Closed walks for free fermions on an infinite decorated chain of four sites per cell

Each site has one fermion mode, and the number of particles is free. H is the sum of h over all shifts of the site numbers by multiples of 4. Enclose the ground-state energy per cell, e₀, for
  (a) h = (−c₁†c₂ − c₁†c₅ − c₂†c₃ − c₂†c₇ − c₃†c₄ − c₃†c₈ + h.c.) + c₁†c₁ − c₂†c₂ + c₃†c₃ + c₄†c₄
  (b) h = (−c₁†c₂ − 2c₁†c₅ − 2c₂†c₃ − c₂†c₇ − c₃†c₄ − c₃†c₈ + h.c.) + c₂†c₂ + 2c₄†c₄
  (c) h = (−c₁†c₂ − c₁†c₅ − c₂†c₃ − c₂†c₇ + c₃†c₄ − c₃†c₈ + h.c.)

Bounds, including intermediate ones, are rounded outwards (lower ones down, upper ones up). Percentages come from the rounded numbers as printed.

(a) Let T be the one-particle matrix, with traces per cell. Filling its negative levels gives e₀ = (tr T − S)/2, with S = tr |T|. S is bounded through the traces of powers of T, which are sums over closed walks. Here tr T = 2. Applied to each site's unit vector, T, T² and T³ give the nonzero amplitudes (with × marking repeats)
  site 1: {−1 ×3, 1}, {−2 ×2, 1 ×6, 4}, {−8 ×2, −6, −2, −1 ×8, 3 ×2, 8}
  site 2: {−1 ×4}, {1 ×6, 2, 4}, {−8 ×2, −6, −4, −2 ×4, −1 ×2, 1 ×2, 2}
  site 3: {−1 ×4, 1}, {−2 ×2, 1 ×2, 2 ×2, 5}, {−9 ×2, −8 ×2, −2 ×4, −1 ×2, 4 ×2, 9}
  site 4: {−1 ×2, 1}, {−2 ×2, 1 ×4, 2, 3}, {−9 ×2, −2 ×3, −1 ×2, 1 ×2, 2, 3 ×2, 7}
Their squared norms add up to tr T² = 4 + 4 + 5 + 3 = 16, tr T⁴ = 30 + 26 + 43 + 25 = 124 and tr T⁶ = 258 + 204 + 421 + 249 = 1132. By Hölder's inequality, √((tr T²)³/tr T⁴) ≤ S ≤ √(n tr T²) for n sites. That is √(16³/124) ≤ S ≤ √(4·16), or 5.7473 ≤ S ≤ 8.

By the rows' sums of absolute values, every level has a size x between 0 and 5. Sum over the levels a polynomial that is nonnegative there, and whose only odd power is x:
  (x − 2)²(5 − x)(x + 9) = −x⁴ + 57x² − 196x + 180, so S ≤ (−124 + 57·16 + 180·4)/196 = 377/49 ≤ 7.6939
  (x² − 4x + 3)²(x² + 8x + 19) = x⁶ − 23x⁴ + 235x² − 384x + 171, so S ≤ (1132 − 23·124 + 235·16 + 171·4)/384 = 227/32 ≤ 7.0938
  x(2x − 5)²(5 − x)(8x² + 80x + 225) = −32x⁶ + 1300x⁴ − 18125x² + 28125x, so S ≥ (32·1132 − 1300·124 + 18125·16)/28125 ≥ 5.8675
Finally, e₀ = (2 − S)/2.

Hence −2.5469 ≤ e₀ ≤ −1.9337, a gap of 21% of the upper bound's depth below the spectrum's mean (at 1). A grid of wavevectors gives −2.377 (uncertified).

(b) Here tr T = 3. Applied to each site's unit vector, T, T² and T³ give the nonzero amplitudes
  site 1: {−2 ×2, −1}, {−1, 1, 2 ×3, 4 ×2, 9}, {−28 ×2, −15, −8 ×2, −4 ×3, −3 ×2, −2 ×2, −1, 1}
  site 2: {−2, −1 ×2, 1}, {−2, −1 ×2, 1, 2 ×5, 3, 7}, {−21, −15 ×2, −6, −4 ×2, −3, 2 ×2, 3, 6, 9, 13}
  site 3: {−2, −1 ×3}, {−2 ×3, −1, 1, 2, 3 ×2, 7}, {−21, −15, −14 ×2, −6, −4, −3 ×4, −2, 4 ×2, 9}
  site 4: {−1 ×2, 2}, {−2 ×2, 1 ×3, 2, 3, 6}, {−14 ×2, −3 ×3, −2, −1, 3, 4 ×2, 6, 9, 16}
So tr T² = 9 + 7 + 7 + 6 = 29, tr T⁴ = 127 + 85 + 85 + 60 = 357 and tr T⁶ = 1997 + 1271 + 1263 + 838 = 5369. By Hölder's inequality, √(29³/357) ≤ S ≤ √(4·29), or 8.2653 ≤ S ≤ 10.7704.

Now x ≤ 5:
  (2x − 5)²(5 − x)(x + 10) = −4x⁴ + 275x² − 1125x + 1250, so S ≤ (−4·357 + 275·29 + 1250·4)/1125 = 10.264
  (x² − 6x + 8)²(x² + 12x + 44) = x⁶ − 48x⁴ + 1200x² − 3456x + 2816, so S ≤ (5369 − 48·357 + 1200·29 + 2816·4)/3456 ≤ 9.9240
  x(x − 3)²(5 − x)(11x² + 121x + 384) = −11x⁶ + 518x⁴ − 9531x² + 17280x, so S ≥ (11·5369 − 518·357 + 9531·29)/17280 ≥ 8.7113
Finally, e₀ = (3 − S)/2.

Hence −3.4620 ≤ e₀ ≤ −2.8556, a gap of 14% of the upper bound's depth below the spectrum's mean (at 3/2). A grid of wavevectors gives −3.362.

(c) Here tr T = 0. Applied to each site's unit vector, T, T² and T³ give the nonzero amplitudes
  site 1: {−1 ×3}, {1 ×6, 3}, {−5 ×3, −1 ×11, 1}
  site 2: {−1 ×3}, {−1, 1 ×5, 3}, {−5 ×3, −1 ×6}
  site 3: {−1 ×3, 1}, {1 ×2, 4}, {−5 ×2, −4, −1 ×4, 4}
  site 4: {−1, 1}, {−1 ×3, 1, 2}, {−4, −1, 1, 4}
So tr T² = 3 + 3 + 4 + 2 = 12, tr T⁴ = 15 + 15 + 18 + 8 = 56 and tr T⁶ = 87 + 81 + 86 + 34 = 288. By Hölder's inequality, √(12³/56) ≤ S ≤ √(4·12), or 5.5549 ≤ S ≤ 6.9283.

Now x ≤ 4:
  (2x − 3)²(4 − x)(x + 7) = −4x⁴ + 139x² − 363x + 252, so S ≤ (−4·56 + 139·12 + 252·4)/363 = 2452/363 ≤ 6.7549
  (2x² − 7x + 5)²(4x² + 28x + 59) = 16x⁶ − 272x⁴ + 2211x² − 3430x + 1475, so S ≤ (16·288 − 272·56 + 2211·12 + 1475·4)/3430 ≤ 6.3581
  x(x − 2)²(4 − x)(x² + 8x + 18) = −x⁶ + 26x⁴ − 232x² + 288x, so S ≥ (288 − 26·56 + 232·12)/288 = 101/18 ≥ 5.6111
Finally, e₀ = −S/2.

Hence −3.1791 ≤ e₀ ≤ −2.8055, a gap of 13% of the upper bound's depth below the spectrum's mean (at 0). A grid of wavevectors gives −3.045.